How much frustration a ferromagnet on a partly triangle-decorated Union Jack lattice survives, J = (J₁, −1, −1, −0.25)

Spins 1/2 sit on the infinite Union Jack lattice with an extra site joined to both ends of each bond of one kind. Its 2D cell has six sites (A, B, C1 to C4), and A(1,0) is A shifted by (1,0) cells. Each cell's 14 bonds form four symmetry classes:
class 1, J₁ > 0: A–A(1,0), A–A(0,1) (original bonds, making a connected net)
class 2, J₂ = −1: A–B, A–B(1,0), A–B(0,−1), A–B(1,−1) (original bonds, making a connected net)
class 3, J₃ = −1: A–C1, A–C2, A–C3, A–C4(1,−1) (making four-arm stars)
class 4, J₄ = −0.25: B–C1, B–C2(0,1), B–C3(−1,0), B–C4 (making four-arm stars)
H = Σ J Sᵢ·Sⱼ counts each bond once, with ħ = 1. Bound J₁*, the largest J₁ at which the fully polarized state is a ground state.

Bounds are rounded outwards (lower ones down, upper ones up), and a tiny safety margin can shift even round values. Gaps come from the printed bounds.

Let p₁, p₂, p₃, p₄ average the singlet projector Π = 1/4 − S·S by class. A cell's energy exceeds the polarized state's by −2J₁p₁ + 4p₂ + 4p₃ + p₄. Three spins obey aΠ₁₂ + bΠ₂₃ ≥ Π₁₃/(1/a + 1/b) for a, b > 0, like conductances in series. The path A–B(1,0)–A(1,0) spans a class-1 bond. Sharing each ferromagnetic coupling among that path's symmetry copies gives 1 to each of its two class-2 bonds. So J₁* ≥ 1/(2 × 1) = 1/2.

To test a magnon, tilt the spins by small angles proportional to u = 5, 0, 4, 4, 4, 4 on A, B, C1, C2, C3, C4, changing sign with each step along the first or second axis. A bond's Π is then proportional to (Δu)², and by class Σ(Δu)² is 2 × 10² = 200, 4 × 5² = 100, 4 × 1² = 4 and 4 × 4² = 64. So J₁* ≤ (100 + 4 + 0.25 × 64)/200 = 3/5 = 0.6.

A search for compact bound states of two, three or four magnons found none that beats one magnon.

Spread the coefficients of −2J₁p₁ + 4p₂ + 4p₃ + p₄ over a cluster to make an operator W, perhaps with added terms whose weights cancel over equivalent places. If W ≥ 0, then summing its symmetry copies shows that no state lies below the polarized one, so J₁* ≥ J₁. Here is one of 12 clusters tried with tuned weights, the best trade-off of bound and simplicity in its size range:
I, B with six of its eight neighbours: B, C1, A, A(−1,0), A(0,1), A(−1,1), C4
The table has the best J₁ at which a search by Newton's method certified each, to 0.001, with the number of free weights in brackets.
cluster | sites | equal weights | tuned weights | added pair terms | added four-site terms | gap relative to 0.600 | seconds
I | 7 | 0.583 | 0.599 (1) | 0.599 (2) | 0.599 (4) | 0.17% | 0.1

At J₁ = 0.59, number the sites of I from 1 to 7 and share out these weights evenly:
Π, class 1, total −1.18: −1.18 over 3–4, 3–5, 4–6, 5–6
Π, class 2, total 4: 1.6 over 1–3, 1–6; 2.4 over 1–4, 1–5
Π, class 3, total 4: 4 over 2–3, 6–7
Π, class 4, total 1: 1 over 1–2, 1–7
Interval Cholesky factorization proves W ≥ 0.0081 outside the polarized multiplet, where it vanishes, so J₁* ≥ 0.59. The table's 0.599 comes from a separate certificate at that J₁, with the weights tuned to seven decimals.

The best lower bound is the table's entry for I with tuned weights, whose certificate isn't printed. So 0.599 ≤ J₁* ≤ 0.600. The two sides are only 0.001 apart.